Anticommuting sets for the Majorana–Hubbard model on a graph of eight sites and eleven bonds

The γᵢ are Hermitian, with γᵢγⱼ + γⱼγᵢ = 2δᵢⱼ, and act on 16 states, of both fermion parities. A string is a Hermitian product such as iγ₁γ₂, and squares to 1. Enclose the lowest eigenvalue E₀ of
  (a) H = iγ₁γ₂ + 3iγ₂γ₃ + iγ₂γ₄ + iγ₃γ₄ + 3iγ₃γ₅ + iγ₄γ₅ + iγ₄γ₆ + iγ₄γ₇ + 3iγ₅γ₆ + 3iγ₆γ₇ + iγ₇γ₈ + 2γ₁γ₂γ₃γ₅ + γ₂γ₃γ₄γ₅ + 2γ₂γ₃γ₄γ₆ + 2γ₂γ₄γ₇γ₈
  (b) H = 3iγ₁γ₂ − 2iγ₂γ₃ + 3iγ₂γ₄ − 2iγ₃γ₄ + 3iγ₃γ₅ + 2iγ₄γ₅ − 2iγ₄γ₆ + 3iγ₄γ₇ + 3iγ₅γ₆ − 2iγ₆γ₇ + 3iγ₇γ₈ − 2γ₃γ₄γ₆γ₇ − 2γ₃γ₄γ₇γ₈ + 3γ₄γ₅γ₆γ₇ + 3γ₄γ₅γ₇γ₈

Bounds are rounded outwards (lower ones down, upper ones up). Percentages come from the rounded numbers as printed.

(a) Giving each term its own lowest eigenvalue, E₀ ≥ −26. These terms anticommute:
  iγ₁γ₂ with iγ₂γ₃, iγ₂γ₄, γ₂γ₃γ₄γ₅, γ₂γ₃γ₄γ₆, γ₂γ₄γ₇γ₈
  iγ₂γ₃ with iγ₂γ₄, iγ₃γ₄, iγ₃γ₅, γ₂γ₄γ₇γ₈
  iγ₂γ₄ with iγ₃γ₄, iγ₄γ₅, iγ₄γ₆, iγ₄γ₇, γ₁γ₂γ₃γ₅
  iγ₃γ₄ with iγ₃γ₅, iγ₄γ₅, iγ₄γ₆, iγ₄γ₇, γ₁γ₂γ₃γ₅, γ₂γ₄γ₇γ₈
  iγ₃γ₅ with iγ₄γ₅, iγ₅γ₆, γ₂γ₃γ₄γ₆
  iγ₄γ₅ with iγ₄γ₆, iγ₄γ₇, iγ₅γ₆, γ₁γ₂γ₃γ₅, γ₂γ₃γ₄γ₆, γ₂γ₄γ₇γ₈
  iγ₄γ₆ with iγ₄γ₇, iγ₅γ₆, iγ₆γ₇, γ₂γ₃γ₄γ₅, γ₂γ₄γ₇γ₈
  iγ₄γ₇ with iγ₆γ₇, iγ₇γ₈, γ₂γ₃γ₄γ₅, γ₂γ₃γ₄γ₆
  iγ₅γ₆ with iγ₆γ₇, γ₁γ₂γ₃γ₅, γ₂γ₃γ₄γ₅, γ₂γ₃γ₄γ₆
  iγ₆γ₇ with iγ₇γ₈, γ₂γ₃γ₄γ₆, γ₂γ₄γ₇γ₈
  γ₁γ₂γ₃γ₅ with γ₂γ₃γ₄γ₅, γ₂γ₄γ₇γ₈
  γ₂γ₃γ₄γ₅ with γ₂γ₃γ₄γ₆
A sum Σ aP of mutually anticommuting strings squares to Σ a², so it is at least −√(Σ a²). Splitting the terms into such groups,
  iγ₁γ₂ + 3iγ₂γ₃ + 2γ₂γ₄γ₇γ₈ ≥ −√(1 + 9 + 4) = −√14
  iγ₂γ₄ + iγ₃γ₄ + 2γ₁γ₂γ₃γ₅ ≥ −√(1 + 1 + 4) = −√6
  3iγ₃γ₅ + iγ₄γ₅ + 2γ₂γ₃γ₄γ₆ + 3iγ₅γ₆ ≥ −√(9 + 1 + 4 + 9) = −√23
  γ₂γ₃γ₄γ₅ + iγ₄γ₆ ≥ −√(1 + 1) = −√2
  iγ₄γ₇ + 3iγ₆γ₇ + iγ₇γ₈ ≥ −√(1 + 9 + 1) = −√11
and E₀ ≥ −√2 − √6 − √11 − √14 − √23 ≥ −15.7179.

Putting a = ⟨P⟩ gives Σ⟨P⟩² ≤ 1 on any such set. These inequalities can be added with weights, even where the sets overlap. The weighted sets
  2 × {iγ₁γ₂, iγ₂γ₃, iγ₂γ₄}
  2 × {iγ₂γ₃, iγ₃γ₄, iγ₃γ₅}
  3 × {iγ₃γ₅, iγ₄γ₅, iγ₅γ₆, γ₂γ₃γ₄γ₆}
  2 × {iγ₅γ₆, γ₁γ₂γ₃γ₅, γ₂γ₃γ₄γ₅}
  1 × {iγ₅γ₆, iγ₆γ₇, γ₂γ₃γ₄γ₆}
  2 × {iγ₄γ₇, iγ₆γ₇, iγ₇γ₈}
  1 × {iγ₁γ₂, iγ₂γ₃, γ₂γ₄γ₇γ₈}
  1 × {iγ₃γ₄, iγ₄γ₅, γ₁γ₂γ₃γ₅, γ₂γ₄γ₇γ₈}
  2 × {iγ₄γ₆, iγ₆γ₇, γ₂γ₄γ₇γ₈}
add up to 3⟨iγ₁γ₂⟩² + 5⟨iγ₂γ₃⟩² + 2⟨iγ₂γ₄⟩² + 3⟨iγ₃γ₄⟩² + 5⟨iγ₃γ₅⟩² + 4⟨iγ₄γ₅⟩² + 2⟨iγ₄γ₆⟩² + 2⟨iγ₄γ₇⟩² + 6⟨iγ₅γ₆⟩² + 5⟨iγ₆γ₇⟩² + 2⟨iγ₇γ₈⟩² + 3⟨γ₁γ₂γ₃γ₅⟩² + 2⟨γ₂γ₃γ₄γ₅⟩² + 4⟨γ₂γ₃γ₄γ₆⟩² + 4⟨γ₂γ₄γ₇γ₈⟩² ≤ 16. By Cauchy–Schwarz, with each squared coupling divided by its coefficient in that sum,
  ⟨H⟩² ≤ 16·(1/3 + 9/5 + 1/2 + 1/3 + 9/5 + 1/4 + 1/2 + 1/2 + 9/6 + 9/5 + 1/2 + 4/3 + 1/2 + 4/4 + 4/4) = 1092/5,
so E₀ ≥ −14.7784.

For an upper bound, start from the state with iγ₂γ₃ = iγ₁γ₅ = iγ₄γ₆ = iγ₇γ₈ = −1. With c = cos θ and s = sin θ, U = exp(iθG/2) has U†PU = cP + i·sPG if P anticommutes with G. Apply U in turn for
  G = iγ₁γ₃, c₁ = 4/5, s₁ = 3/5
  G = iγ₃γ₄, c₂ = 12/13, s₂ = 5/13
  G = γ₂γ₃γ₄γ₅, c₃ = 12/13, s₃ = 5/13
  G = iγ₆γ₈, c₄ = 15/17, s₄ = 8/17
Only products of the fixed strings have nonzero means in the starting state, so ⟨iγ₁γ₂⟩ = −s₁c₃ = −36/65, ⟨iγ₂γ₃⟩ = −c₁c₂ = −48/65, ⟨iγ₂γ₄⟩ = −c₁s₂ = −4/13, ⟨iγ₃γ₄⟩ = ⟨iγ₄γ₇⟩ = ⟨γ₂γ₃γ₄γ₅⟩ = 0, ⟨iγ₃γ₅⟩ = −s₁c₂ = −36/65, ⟨iγ₄γ₅⟩ = −s₁s₂ = −3/13, ⟨iγ₄γ₆⟩ = −c₂c₃c₄ = −2160/2873, ⟨iγ₅γ₆⟩ = −c₁s₃c₄ = −60/221, ⟨iγ₆γ₇⟩ = −s₄ = −8/17, ⟨iγ₇γ₈⟩ = −c₄ = −15/17, ⟨γ₁γ₂γ₃γ₅⟩ = −c₂c₃ = −144/169, ⟨γ₂γ₃γ₄γ₆⟩ = −c₁c₃c₄ = −144/221, ⟨γ₂γ₄γ₇γ₈⟩ = −c₁s₂c₄ = −60/221. This gives ⟨H⟩ = −36/65 + 3·(−48/65) − 4/13 + 3·(−36/65) − 3/13 − 2160/2873 + 3·(−60/221) + 3·(−8/17) − 15/17 + 2·(−144/169) + 2·(−144/221) + 2·(−60/221) ≤ −12.3799.

Hence −14.7784 ≤ E₀ ≤ −12.3799, a gap of 19% of the trial energy's depth below the spectrum's mean (at 0). Numerically (uncertified) E₀ ≈ −12.9239, so the lower bound has 77% of the slack. In the numerical ground state the sets have Σ⟨P⟩² ≈ 0.87, 0.81, 0.82, 0.81, 0.84, 0.92, 0.95, 0.84, 0.81. Equality in the bound would need, among other things, ⟨iγ₃γ₅⟩ ≈ −0.65, ⟨iγ₅γ₆⟩ ≈ −0.54 and ⟨γ₂γ₄γ₇γ₈⟩ ≈ −0.54, where that state has −0.50, −0.40 and −0.34.

(b) Term by term, E₀ ≥ −38. These terms anticommute:
  iγ₁γ₂ with iγ₂γ₃, iγ₂γ₄
  iγ₂γ₃ with iγ₂γ₄, iγ₃γ₄, iγ₃γ₅, γ₃γ₄γ₆γ₇, γ₃γ₄γ₇γ₈
  iγ₂γ₄ with iγ₃γ₄, iγ₄γ₅, iγ₄γ₆, iγ₄γ₇, γ₃γ₄γ₆γ₇, γ₃γ₄γ₇γ₈, γ₄γ₅γ₆γ₇, γ₄γ₅γ₇γ₈
  iγ₃γ₄ with iγ₃γ₅, iγ₄γ₅, iγ₄γ₆, iγ₄γ₇, γ₄γ₅γ₆γ₇, γ₄γ₅γ₇γ₈
  iγ₃γ₅ with iγ₄γ₅, iγ₅γ₆, γ₃γ₄γ₆γ₇, γ₃γ₄γ₇γ₈, γ₄γ₅γ₆γ₇, γ₄γ₅γ₇γ₈
  iγ₄γ₅ with iγ₄γ₆, iγ₄γ₇, iγ₅γ₆, γ₃γ₄γ₆γ₇, γ₃γ₄γ₇γ₈
  iγ₄γ₆ with iγ₄γ₇, iγ₅γ₆, iγ₆γ₇, γ₃γ₄γ₇γ₈, γ₄γ₅γ₇γ₈
  iγ₄γ₇ with iγ₆γ₇, iγ₇γ₈
  iγ₅γ₆ with iγ₆γ₇, γ₃γ₄γ₆γ₇, γ₄γ₅γ₇γ₈
  iγ₆γ₇ with iγ₇γ₈, γ₃γ₄γ₇γ₈, γ₄γ₅γ₇γ₈
  iγ₇γ₈ with γ₃γ₄γ₆γ₇, γ₄γ₅γ₆γ₇
  γ₃γ₄γ₆γ₇ with γ₃γ₄γ₇γ₈, γ₄γ₅γ₆γ₇
  γ₃γ₄γ₇γ₈ with γ₄γ₅γ₇γ₈
  γ₄γ₅γ₆γ₇ with γ₄γ₅γ₇γ₈
Grouping the terms,
  3iγ₁γ₂ − 2iγ₂γ₃ ≥ −√(9 + 4) = −√13
  3iγ₂γ₄ − 2iγ₃γ₄ + 3γ₄γ₅γ₆γ₇ + 3γ₄γ₅γ₇γ₈ ≥ −√(9 + 4 + 9 + 9) = −√31
  3iγ₃γ₅ + 2iγ₄γ₅ + 3iγ₅γ₆ − 2γ₃γ₄γ₆γ₇ ≥ −√(9 + 4 + 9 + 4) = −√26
  −2iγ₄γ₆ − 2γ₃γ₄γ₇γ₈ ≥ −√(4 + 4) = −2√2
  3iγ₄γ₇ − 2iγ₆γ₇ + 3iγ₇γ₈ ≥ −√(9 + 4 + 9) = −√22
and E₀ ≥ −2√2 − √13 − √22 − √26 − √31 ≥ −21.7912.

The weighted sets
  5 × {iγ₁γ₂, iγ₂γ₃, iγ₂γ₄}
  3 × {iγ₂γ₄, iγ₃γ₄, iγ₄γ₅, iγ₄γ₆, iγ₄γ₇}
  4 × {iγ₃γ₅, iγ₄γ₅, iγ₅γ₆, γ₃γ₄γ₆γ₇}
  4 × {iγ₄γ₇, iγ₆γ₇, iγ₇γ₈}
  2 × {iγ₇γ₈, γ₃γ₄γ₆γ₇, γ₄γ₅γ₆γ₇}
  1 × {iγ₂γ₃, iγ₃γ₅, γ₃γ₄γ₆γ₇, γ₃γ₄γ₇γ₈}
  2 × {iγ₂γ₄, iγ₄γ₆, γ₃γ₄γ₇γ₈, γ₄γ₅γ₇γ₈}
  4 × {iγ₃γ₄, iγ₃γ₅, γ₄γ₅γ₆γ₇, γ₄γ₅γ₇γ₈}
  2 × {iγ₄γ₆, iγ₅γ₆, iγ₆γ₇, γ₄γ₅γ₇γ₈}
  1 × {iγ₄γ₆, iγ₆γ₇, γ₃γ₄γ₇γ₈, γ₄γ₅γ₇γ₈}
add up to 5⟨iγ₁γ₂⟩² + 6⟨iγ₂γ₃⟩² + 10⟨iγ₂γ₄⟩² + 7⟨iγ₃γ₄⟩² + 9⟨iγ₃γ₅⟩² + 7⟨iγ₄γ₅⟩² + 8⟨iγ₄γ₆⟩² + 7⟨iγ₄γ₇⟩² + 6⟨iγ₅γ₆⟩² + 7⟨iγ₆γ₇⟩² + 6⟨iγ₇γ₈⟩² + 7⟨γ₃γ₄γ₆γ₇⟩² + 4⟨γ₃γ₄γ₇γ₈⟩² + 6⟨γ₄γ₅γ₆γ₇⟩² + 9⟨γ₄γ₅γ₇γ₈⟩² ≤ 28. By Cauchy–Schwarz,
  ⟨H⟩² ≤ 28·(9/5 + 4/6 + 9/10 + 4/7 + 9/9 + 4/7 + 4/8 + 9/7 + 9/6 + 4/7 + 9/6 + 4/7 + 4/4 + 9/6 + 9/9) = 6274/15,
so E₀ ≥ −20.4516.

For an upper bound, start from the state with iγ₁γ₂ = iγ₅γ₆ = iγ₄γ₇ = −1, iγ₃γ₈ = 1. Apply U in turn for
  G = iγ₃γ₇, c₁ = 4/5, s₁ = −3/5
  G = iγ₁γ₄, c₂ = 24/25, s₂ = −7/25
  G = iγ₃γ₅, c₃ = 24/25, s₃ = 7/25
  G = iγ₁γ₃, c₄ = 12/13, s₄ = 5/13
Then ⟨iγ₁γ₂⟩ = −c₂c₄ = −288/325, ⟨iγ₂γ₃⟩ = c₂s₄ = 24/65, ⟨iγ₂γ₄⟩ = s₂ = −7/25, ⟨iγ₃γ₄⟩ = −s₁c₂c₃c₄ = 20736/40625, ⟨iγ₃γ₅⟩ = −s₁s₂s₃s₄ = −147/8125, ⟨iγ₄γ₅⟩ = s₁c₂s₃ = −504/3125, ⟨iγ₄γ₆⟩ = ⟨iγ₆γ₇⟩ = 0, ⟨iγ₄γ₇⟩ = −c₁c₂ = −96/125, ⟨iγ₅γ₆⟩ = −c₃ = −24/25, ⟨iγ₇γ₈⟩ = s₁ = −3/5, ⟨γ₃γ₄γ₆γ₇⟩ = −c₁c₂s₃c₄ = −8064/40625, ⟨γ₃γ₄γ₇γ₈⟩ = c₂c₃c₄ = 6912/8125, ⟨γ₄γ₅γ₆γ₇⟩ = −c₁c₂c₃ = −2304/3125, ⟨γ₄γ₅γ₇γ₈⟩ = −c₂s₃ = −168/625. This gives ⟨H⟩ = 3·(−288/325) − 2·(24/65) + 3·(−7/25) − 2·(20736/40625) + 3·(−147/8125) + 2·(−504/3125) + 3·(−96/125) + 3·(−24/25) + 3·(−3/5) − 2·(−8064/40625) − 2·(6912/8125) + 3·(−2304/3125) + 3·(−168/625) ≤ −16.9412.

Hence −20.4516 ≤ E₀ ≤ −16.9412, a gap of 21% of the trial energy's depth below the spectrum's mean (at 0). Numerically E₀ ≈ −17.5361, so the lower bound has 83% of the slack. In the ground state the sets have Σ⟨P⟩² ≈ 0.95, 0.96, 0.93, 0.96, 0.91, 0.83, 0.85, 0.87, 0.90, 0.75. Equality in the bound would need, among other things, ⟨γ₃γ₄γ₆γ₇⟩ ≈ 0.39, ⟨iγ₆γ₇⟩ ≈ 0.39 and ⟨iγ₃γ₅⟩ ≈ −0.46, where that state has −0.12, −0.08 and −0.23.